Magnetization steps of spins 1 on a triangle with a dangling site on each vertex

All 6 sites have spin s = 1. H = Σ J Sᵢ·Sⱼ over 6 bonds:
J = 1 on 1–2, 1–3, 1–4, 2–3, 2–5, 3–6
Bound the lowest energy E(S) of each total spin. With M the total Sᶻ, which M are provably the ground state's in H − hM?

Bounds on E(S) are rounded outwards (lower ones down, upper ones up), and the largest ε is rounded up. Gaps, steps and percentages come from the printed numbers.

The polarized state has E(6) = 6×1 = 6. A magnon Σ uᵢS⁻ᵢ lowers this by ε if εuᵢ = Σⱼ J sⱼ(uᵢ − uⱼ). Here Σⱼ J sⱼ is 3 on {1,2,3} and 1 on {4,5,6}, which leads to ε(ε − 2)(ε² − 5ε + 3)² = 0. The largest ε is the top root of ε² − 5ε + 3, just under 4.3028 (2-fold). With each spin split into 2s spins 1/2, magnons are bosons whose hard cores and SᶻSᶻ repulsion (J > 0) only raise the energy, so E(6 − k) ≥ 6 − 4.3028k, and ε is the saturation field.

For S = 4, split H − 3M into solvable pieces, whose minima add up to a lower bound. S(A) sums the spins on the sites A, and a ⊗ b → c gives the sizes of two spins and of their sum. M′ is a piece's own M:
  S₁·S₄ − 2M′ is least at 1 ⊗ 1 → 1: −1 − 2×1 = −3; likewise S₂·S₅ and S₃·S₆
  0.5 S(1,2,3)² − M′ is least at spin 0: 0.5×0 − 1×0 = 0
The pieces' fields total 2 + 1 = 3 on 1, 2, 3; 2 on 4, 5, 6. The field missing on single spins costs at most 3×1×1 = 3. Subtract the squares' s(s+1) terms, 3. The sum is −3×3 − 3 − 3 = −15, so at M = S, E(S) ≥ −15 + 3S.

A moment bound minimizes ⟨H⟩ requiring only ⟨O†O⟩ ≥ 0 for spin polynomials O of a given degree (at degree 3, scalars and vectors on connected sites), and that S² acts as S(S+1) in the moments used. From degree 2 it also uses two facts about a sector's lowest state: ⟨[H, Sᵢ·Sⱼ×Sₖ]⟩ = 0, and ⟨[O, [H, O]]⟩ ≥ 0 for O = Σ c Sᵢ·Sⱼ. At S = 4 the sizes are 4 (<0.1 s), 30 (<0.1 s) and 61 (<0.1 s) moments. Certified bounds on E(S), with the pieces retuned for each S:
S | multiplets | magnons ≥ | pieces ≥ | degree 1 ≥ | degree 2 ≥ | degree 3 ≥ | trial ≤
5 | 5 | 1.697 | 1.000 | −1.921 | 1.608 | 1.694 | 1.698
4 | 15 | −2.606 | −3.000 | −4.695 | −1.829 | −1.730 | −1.616
3 | 29 | −6.909 | −6.000 | −6.646 | −4.337 | −4.182 | −4.028
2 | 40 | −11.212 | −7.000 | −7.913 | −5.951 | −5.778 | −5.551
1 | 36 | −15.514 | −8.000 | −8.658 | −6.834 | −6.672 | −6.468
0 | 15 | −19.817 | −9.000 | −9.001 | −7.207 | −7.140 | −7.139

Relative to the spectrum's width, about 6 + 7.139 = 13.139, the worst gaps to the trial energies are 96.5% for magnons (at S = 0), 15% for pieces (at S = 3), 28% for degree 1 (at S = 5), 3.0% for degree 2 (at S = 2) and 1.7% for degree 3 (at S = 2).

M = S is lowest wherever its trial energy − hS is below the lower bound − hS′ of every other spin S′. That proves these steps below saturation:
  M = 0 between h = 0 and −6.672 + 7.139 = 0.467
  M = 1 between h = −6.468 + 7.14 = 0.672 and −5.778 + 6.468 = 0.69
  M = 2 between h = −5.551 + 6.672 = 1.121 and −4.182 + 5.551 = 1.369
  M = 3 between h = −4.028 + 5.778 = 1.75 and −1.73 + 4.028 = 2.298
  M = 4 between h = −1.616 + 4.182 = 2.566 and 1.697 + 1.616 = 3.313
  M = 5 between h = 1.698 + 1.73 = 3.428 and 6 − 1.698 = 4.302
The widest of these, at 5/6 of the full M, spans 20% of the saturation field.